Temple and Schur bounds for Fe₂Cu₂ as a triangle with a dangling site

Sites 1, 3 are Fe³⁺ (s = 5/2); sites 2, 4 are Cu²⁺ (s = 1/2). H = Σ J Sᵢ·Sⱼ over 4 bonds (model values, cm⁻¹):
J = 50 on 1–2
J = 40 on 3–4
J = 30 on 2–3
J = 10 on 1–3
Bound E(S), the lowest energy of total spin S, and find the ground state's spin.

Bounds are rounded outwards (lower ones down, upper ones up), and the squared elements w and the terms of Schur's sum are rounded up. Errors and differences come from the printed numbers.

With S(…) summing spins, H is H₀ = 50 S₁·S₂ + 40 S₃·S₄ + 10 S(1,2)·S(3,4) plus V = −10 S₁·S₄ + 20 S₂·S₃ − 10 S₂·S₄. If S(1,2) and S(3,4) have spins a and b, H₀ has Kambe's levels ε = 20 a(a+1) + 15 b(b+1) + 5 S(S+1) − 427.5. Piece by piece,
  −10 S₁·S₄ ≥ −10×(5/2)×(1/2) = −12.5
  20 S₂·S₃ ≥ −20×(1/2)×(5/2 + 1) = −35
  −10 S₂·S₄ ≥ −10×(1/2)×(1/2) = −2.5
So V ≥ −12.5 − 35 − 2.5 = −50.

By Weyl, a sector's nth level is at least its nth ε − 50; ρ is this bound for n = 2. Its first Kambe state has ⟨H⟩ = η ≥ E, where each bond of V adds J × projection factors × the dot product of the groups it joins. V's squared elements w to other states follow from 6j symbols, and only nonzero ones are listed. Temple gives E ≥ η − Σw/(ρ − η) if η < ρ. The Schur complement gives E ≥ L if L < ρ and Σ w/(ε − 50 − L) ≤ η − L.

S = 1, 4 multiplets: (a, b) = (2, 2) at ε = −207.5, (2, 3) at −117.5, (3, 2) at −87.5, (3, 3) at 2.5.
  η = −207.5 − 10×(7/6)×(−1/6)×(−5) + 20×(−1/6)×(7/6)×(−5) − 10×(−1/6)×(−1/6)×(−5) = −3535/18, between −196.389 and −196.388, and ρ = −167.5.
  To (2, 3) at −117.5: w = (−7×10 + 20 + 10)²×7/648 < 17.29
  To (3, 2) at −87.5: w = (−10 + 7×20 + 10)²×7/648 < 211.8
  To (3, 3) at 2.5: w = (−10 + 20 + 10)²×35/162 < 86.42
  Temple: E ≥ −196.389 − 315.51/28.888 ≥ −207.32.
  Schur: L = −200.82 works, as 17.29/33.32 + 211.8/63.32 + 86.42/153.32 ≤ 0.519 + 3.345 + 0.564 = 4.428 ≤ 4.431.

S = 0, 2 multiplets: (a, b) = (2, 2) at ε = −217.5, (3, 3) at −7.5.
  η = −217.5 − 10×(7/6)×(−1/6)×(−6) + 20×(−1/6)×(7/6)×(−6) − 10×(−1/6)×(−1/6)×(−6) = −1225/6, between −204.167 and −204.166, and ρ = −57.5.
  To (3, 3) at −7.5: w = (−10 + 20 + 10)²×35/144 < 97.23
  Temple: E ≥ −204.167 − 97.23/146.666 ≥ −204.83.
  Schur: L = −204.83 works, as 97.23/147.33 ≤ 0.66 ≤ 0.663.

S = 2, 4 multiplets: (a, b) = (2, 2) at ε = −187.5, (2, 3) at −97.5, (3, 2) at −67.5, (3, 3) at 22.5.
  η = −187.5 − 10×(7/6)×(−1/6)×(−3) + 20×(−1/6)×(7/6)×(−3) − 10×(−1/6)×(−1/6)×(−3) = −1085/6, between −180.834 and −180.833, and ρ = −147.5.
  To (2, 3) at −97.5: w = (−7×10 + 20 + 10)²×1/36 < 44.45
  To (3, 2) at −67.5: w = (−10 + 7×20 + 10)²×1/36 < 544.5
  To (3, 3) at 22.5: w = (−10 + 20 + 10)²×1/6 < 66.67
  Temple: E ≥ −180.834 − 655.62/33.333 ≥ −200.51.
  Schur: L = −189.83 works, as 44.45/42.33 + 544.5/72.33 + 66.67/162.33 ≤ 1.051 + 7.528 + 0.411 = 8.99 ≤ 8.996.

S = 3, 4 multiplets: (a, b) = (2, 2) at ε = −157.5, (2, 3) at −67.5, (3, 2) at −37.5, (3, 3) at 52.5.
  η = −157.5 + 0 + 0 + 0 = −157.5, and ρ = −117.5.
  To (2, 3) at −67.5: w = (−7×10 + 20 + 10)²×1/24 < 66.67
  To (3, 2) at −37.5: w = (−10 + 7×20 + 10)²×1/24 < 816.7
  To (3, 3) at 52.5: w = (−10 + 20 + 10)²×5/48 < 41.67
  Temple: E ≥ −157.5 − 925.04/40 ≥ −180.63.
  Schur: L = −169.06 works, as 66.67/51.56 + 816.7/81.56 + 41.67/171.56 ≤ 1.294 + 10.014 + 0.243 = 11.551 ≤ 11.56.

Diagonalization certifies −199.901 ≤ E(1) ≤ −199.900. Errors from that upper end, relative to η − E ≈ −196.388 + 199.9 = 3.512, with Schur and Ritz keeping the lowest Kambe states exactly:
  Weyl: ≥ −257.5 (1640%)
  Temple: ≥ −207.32 (211%)
  1 state: ≥ −200.82 (26%), ≤ −196.388 (100%)
  2 states: ≥ −200.43 (15%), ≤ −196.53 (96.0%)
  3 states: ≥ −199.959 (1.7%), ≤ −199.67 (6.5%)
Second-order perturbation theory, −196.388 − 17.29/90 − 211.8/120 − 86.42/210 ≈ −198.76, is too high by 32% of η − E.

For other spins Weyl gives E(4) ≥ −167.5 from (2, 2), E(5) ≥ −27.5 from (2, 3), E(6) ≥ 152.5 from (3, 3). So S = 0 is lowest, by between −199.901 + 204.166 = 4.265 and −199.9 + 204.83 = 4.93 cm⁻¹.